Ising frustrated two-leg ladder, with J₁, J₂, J₃, J₄, J₅, J₆ and h

Each cell of an infinite frustrated two-leg ladder has spins a and b, each ±1. A prime marks a spin of the previous cell, and a double prime one of the cell before that. The energy is the sum over cells of w = J₁ab + J₂(aa′ + bb′) + J₃(ab′ + ba′) + J₄aba′b′ + J₅(aa″ + bb″) + J₆(ab″ + ba″) − h(a + b). Bound the least energy per cell, E₀, over all sequences, for (J₁, J₂, J₃, J₄, J₅, J₆, h) = (3, −4, 4, 8, 2, 1, 9), (−4, 6, 4, 3, 3, −1, 14) and (5, 3, 5, 3, 1, 4, 11).

Write a cell (a, b) as U = ++, X = +−, Y = −+ or D = −−. A sequence is a walk v → v′ on 16 states, the last two cells, and w(x) is the cost of appending x. For any function u, u(v′) − u(v) telescopes, so E₀ ≥ min [w + u(v′) − u(v)] over all steps. Any cycle's mean cost is an upper bound, and the best u reaches the minimum mean cycle.

For (3, −4, 4, 8, 2, 1, 9), no step is cheaper than appending U to DX, so E₀ ≥ 3 − 8 − 4 − 2 − 18 = −29. Let fₖ(v) = min [w + fₖ₋₁(v′)], with f₀ = 0, be the least cost of k steps from v.

v | w(U) | w(X) | w(Y) | w(D) | f₁ | f₂ | f₃ | f₄
UU | −1 | −11 | −11 | 23 | −11 | −28 | −45 | −58
UX | −17 | −11 | 21 | 7 | −17 | −34 | −47 | −64
UY | −17 | 21 | −11 | 7 | −17 | −34 | −47 | −64
UD | −1 | −11 | −11 | 23 | −11 | −40 | −53 | −70
XU | −7 | −9 | −13 | 29 | −13 | −30 | −47 | −60
XX | −23 | −9 | 19 | 13 | −23 | −36 | −53 | −70
XY | −23 | 23 | −13 | 13 | −23 | −36 | −53 | −70
XD | −7 | −9 | −13 | 29 | −13 | −42 | −55 | −72
YU | −7 | −13 | −9 | 29 | −13 | −30 | −47 | −60
YX | −23 | −13 | 23 | 13 | −23 | −36 | −53 | −70
YY | −23 | 19 | −9 | 13 | −23 | −36 | −53 | −70
YD | −7 | −13 | −9 | 29 | −13 | −42 | −55 | −72
DU | −13 | −11 | −11 | 35 | −13 | −28 | −45 | −58
DX | −29 | −11 | 21 | 19 | −29 | −42 | −59 | −76
DY | −29 | 21 | −11 | 19 | −29 | −42 | −59 | −76
DD | −13 | −11 | −11 | 35 | −13 | −40 | −53 | −70

Cutting the walk into free pieces of k steps gives E₀ ≥ min fₖ/k = −29, −21, −59/3, −19. Karp's algorithm finds the cycle (UXXUYY), which gives E₀ ≤ −47/3, leaving gaps of 26%, 11%, 7.9%, 6.6%. Gaps are relative to the full range of the energy per cell, from the minimum to the maximum mean cycle, 152/3. Take u = min [fₖ + (47/3)k] over k = 0 to 4. Then no excess Δ = w + u(v′) − u(v) + 47/3 is negative:

v | u | Δ(U) | Δ(X) | Δ(Y) | Δ(D)
UU | 0 | 44/3 | 2 | 2 | 30
UX | −8/3 | 4/3 | 0 | 32 | 44/3
UY | −8/3 | 4/3 | 32 | 0 | 44/3
UD | −26/3 | 70/3 | 0 | 0 | 116/3
XU | 0 | 26/3 | 4 | 0 | 36
XX | −22/3 | 0 | 20/3 | 104/3 | 76/3
XY | −22/3 | 0 | 116/3 | 8/3 | 76/3
XD | −32/3 | 58/3 | 4 | 0 | 140/3
YU | 0 | 26/3 | 0 | 4 | 36
YX | −22/3 | 0 | 8/3 | 116/3 | 76/3
YY | −22/3 | 0 | 104/3 | 20/3 | 76/3
YD | −32/3 | 58/3 | 0 | 4 | 140/3
DU | 0 | 8/3 | 2 | 2 | 42
DX | −40/3 | 0 | 32/3 | 128/3 | 112/3
DY | −40/3 | 0 | 128/3 | 32/3 | 112/3
DD | −26/3 | 34/3 | 0 | 0 | 152/3

Δ vanishes along YY → YU → UX → XX → XU → UY → YY, which repeats (UXXUYY), so E₀ = (2J₂ + 2J₆ − J₁ − 2J₃ − J₄ − 2J₅ − 2h)/3 = −47/3. No other cycle ties. A cheapest fault, …(UXXUYY) UXUYY (UXXUYY)…, pays 4/3 on UX → XU. Now vary J₃ alone. As E₀ is concave, certificates at the crossings and limits (not shown) prove the whole table.

a ground state | E₀ | range
(U) | 2J₃ − 9 | J₃ ≤ −4
(UUX) | (2J₃ − 43)/3 | −4 ≤ J₃ ≤ −1
(UXUY) | −15 | −1 ≤ J₃ ≤ 3
(UXXUYY) | (−39 − 2J₃)/3 | 3 ≤ J₃ ≤ 9
(X) | −1 − 2J₃ | J₃ ≥ 9

For (−4, 6, 4, 3, 3, −1, 14), no step is cheaper than appending U to DD, so E₀ ≥ −4 − 12 − 8 + 3 − 6 + 2 − 28 = −53.

v | w(U) | w(X) | w(Y) | w(D) | f₁ | f₂ | f₃ | f₄
UU | −5 | 1 | 1 | 3 | −5 | −42 | −55 | −76
UX | −31 | 11 | 3 | 17 | −31 | −40 | −69 | −82
UY | −31 | 3 | 11 | 17 | −31 | −40 | −69 | −82
UD | −45 | 1 | 1 | 43 | −45 | −58 | −79 | −100
XU | −9 | 9 | −7 | 7 | −9 | −38 | −51 | −76
XX | −35 | 19 | −5 | 21 | −35 | −44 | −73 | −86
XY | −35 | 11 | 3 | 21 | −35 | −44 | −73 | −86
XD | −49 | 9 | −7 | 47 | −49 | −62 | −83 | −104
YU | −9 | −7 | 9 | 7 | −9 | −38 | −51 | −76
YX | −35 | 3 | 11 | 21 | −35 | −44 | −73 | −86
YY | −35 | −5 | 19 | 21 | −35 | −44 | −73 | −86
YD | −49 | −7 | 9 | 47 | −49 | −62 | −83 | −104
DU | −13 | 1 | 1 | 11 | −13 | −34 | −55 | −68
DX | −39 | 11 | 3 | 25 | −39 | −48 | −77 | −90
DY | −39 | 3 | 11 | 25 | −39 | −48 | −77 | −90
DD | −53 | 1 | 1 | 51 | −53 | −66 | −87 | −108

So E₀ ≥ min fₖ/k = −53, −33, −29, −27. Karp's algorithm finds the cycle (UXUY), which gives E₀ ≤ −19, leaving gaps of 49%, 20%, 14%, 11%. Gaps are relative to the full range, 70. Take u = min [fₖ + 19k] over k = 0 to 4. Then no excess Δ = w + u(v′) − u(v) + 19 is negative:

v | u | Δ(U) | Δ(X) | Δ(Y) | Δ(D)
UU | −4 | 14 | 12 | 12 | 0
UX | −12 | 0 | 26 | 18 | 18
UY | −12 | 0 | 18 | 26 | 18
UD | −26 | 0 | 26 | 26 | 54
XU | 0 | 6 | 16 | 0 | 0
XX | −16 | 0 | 38 | 14 | 26
XY | −16 | 0 | 30 | 22 | 26
XD | −30 | 0 | 38 | 22 | 62
YU | 0 | 6 | 0 | 16 | 0
YX | −16 | 0 | 22 | 30 | 26
YY | −16 | 0 | 14 | 38 | 26
YD | −30 | 0 | 22 | 38 | 62
DU | 0 | 2 | 8 | 8 | 4
DX | −20 | 0 | 34 | 26 | 34
DY | −20 | 0 | 26 | 34 | 34
DD | −34 | 0 | 34 | 34 | 70

Δ vanishes along UY → YU → UX → XU → UY, which repeats (UXUY), so E₀ = 2J₆ − J₄ − h = −19. No other cycle ties. A cheapest fault, …(UXUY) UDUY (UXUY)…, pays 8 on DU → UY. Now vary h ≥ 0 alone.

a ground state | E₀ | range
(UD) | −17 | 0 ≤ h ≤ 12
(UXUY) | −5 − h | 12 ≤ h ≤ 28
(U) | 23 − 2h | h ≥ 28

For (5, 3, 5, 3, 1, 4, 11), no step is cheaper than appending U to DD, so E₀ ≥ 5 − 6 − 10 + 3 − 2 − 8 − 22 = −40.

v | w(U) | w(X) | w(Y) | w(D) | f₁ | f₂ | f₃ | f₄
UU | 12 | −8 | −8 | 4 | −8 | −18 | −34 | −48
UX | −10 | −6 | 2 | 14 | −10 | −26 | −40 | −52
UY | −10 | 2 | −6 | 14 | −10 | −26 | −40 | −52
UD | −20 | −8 | −8 | 36 | −20 | −38 | −52 | −62
XU | 2 | −14 | −2 | 14 | −14 | −24 | −40 | −54
XX | −20 | −12 | 8 | 24 | −20 | −34 | −46 | −60
XY | −20 | −4 | 0 | 24 | −20 | −34 | −44 | −60
XD | −30 | −14 | −2 | 46 | −30 | −44 | −58 | −68
YU | 2 | −2 | −14 | 14 | −14 | −24 | −40 | −54
YX | −20 | 0 | −4 | 24 | −20 | −34 | −44 | −60
YY | −20 | 8 | −12 | 24 | −20 | −34 | −46 | −60
YD | −30 | −2 | −14 | 46 | −30 | −44 | −58 | −68
DU | −8 | −8 | −8 | 24 | −8 | −18 | −34 | −48
DX | −30 | −6 | 2 | 34 | −30 | −44 | −54 | −70
DY | −30 | 2 | −6 | 34 | −30 | −44 | −54 | −70
DD | −40 | −8 | −8 | 56 | −40 | −48 | −58 | −74

So E₀ ≥ min fₖ/k = −40, −24, −58/3, −37/2. Karp's algorithm finds the cycle (UXX), which gives E₀ ≤ −40/3, leaving gaps of 38%, 15%, 8.7%, 7.5%. Gaps are relative to the full range, 208/3. Take u = min [fₖ + (40/3)k] over k = 0 to 4. Then no excess Δ = w + u(v′) − u(v) + 40/3 is negative:

v | u | Δ(U) | Δ(X) | Δ(Y) | Δ(D)
UU | 0 | 76/3 | 16/3 | 16/3 | 16/3
UX | 0 | 8/3 | 0 | 8 | 28/3
UY | 0 | 8/3 | 8 | 0 | 28/3
UD | −12 | 16/3 | 0 | 0 | 104/3
XU | −2/3 | 16 | 0 | 12 | 16
XX | −22/3 | 0 | 4/3 | 64/3 | 80/3
XY | −22/3 | 0 | 28/3 | 40/3 | 80/3
XD | −18 | 4/3 | 0 | 12 | 152/3
YU | −2/3 | 16 | 12 | 0 | 16
YX | −22/3 | 0 | 40/3 | 28/3 | 80/3
YY | −22/3 | 0 | 64/3 | 4/3 | 80/3
YD | −18 | 4/3 | 12 | 0 | 152/3
DU | 0 | 16/3 | 16/3 | 16/3 | 76/3
DX | −52/3 | 0 | 52/3 | 76/3 | 140/3
DY | −52/3 | 0 | 76/3 | 52/3 | 140/3
DD | −80/3 | 0 | 44/3 | 44/3 | 208/3

Δ vanishes along XX → XU → UX → XX, which repeats (UXX), so E₀ = (2J₂ + 2J₅ − J₁ − 2J₃ − J₄ − 2J₆ − 2h)/3 = −40/3. The only other such cycle, (UYY), shares no state with it, so there is no residual entropy. Now vary h ≥ 0 alone.

a ground state | E₀ | range
(X) | −12 | 0 ≤ h ≤ 9
(UXX) | (−18 − 2h)/3 | 9 ≤ h ≤ 15
(UX) | −1 − h | 15 ≤ h ≤ 31
(UUX) | (28 − 4h)/3 | 31 ≤ h ≤ 37
(U) | 34 − 2h | h ≥ 37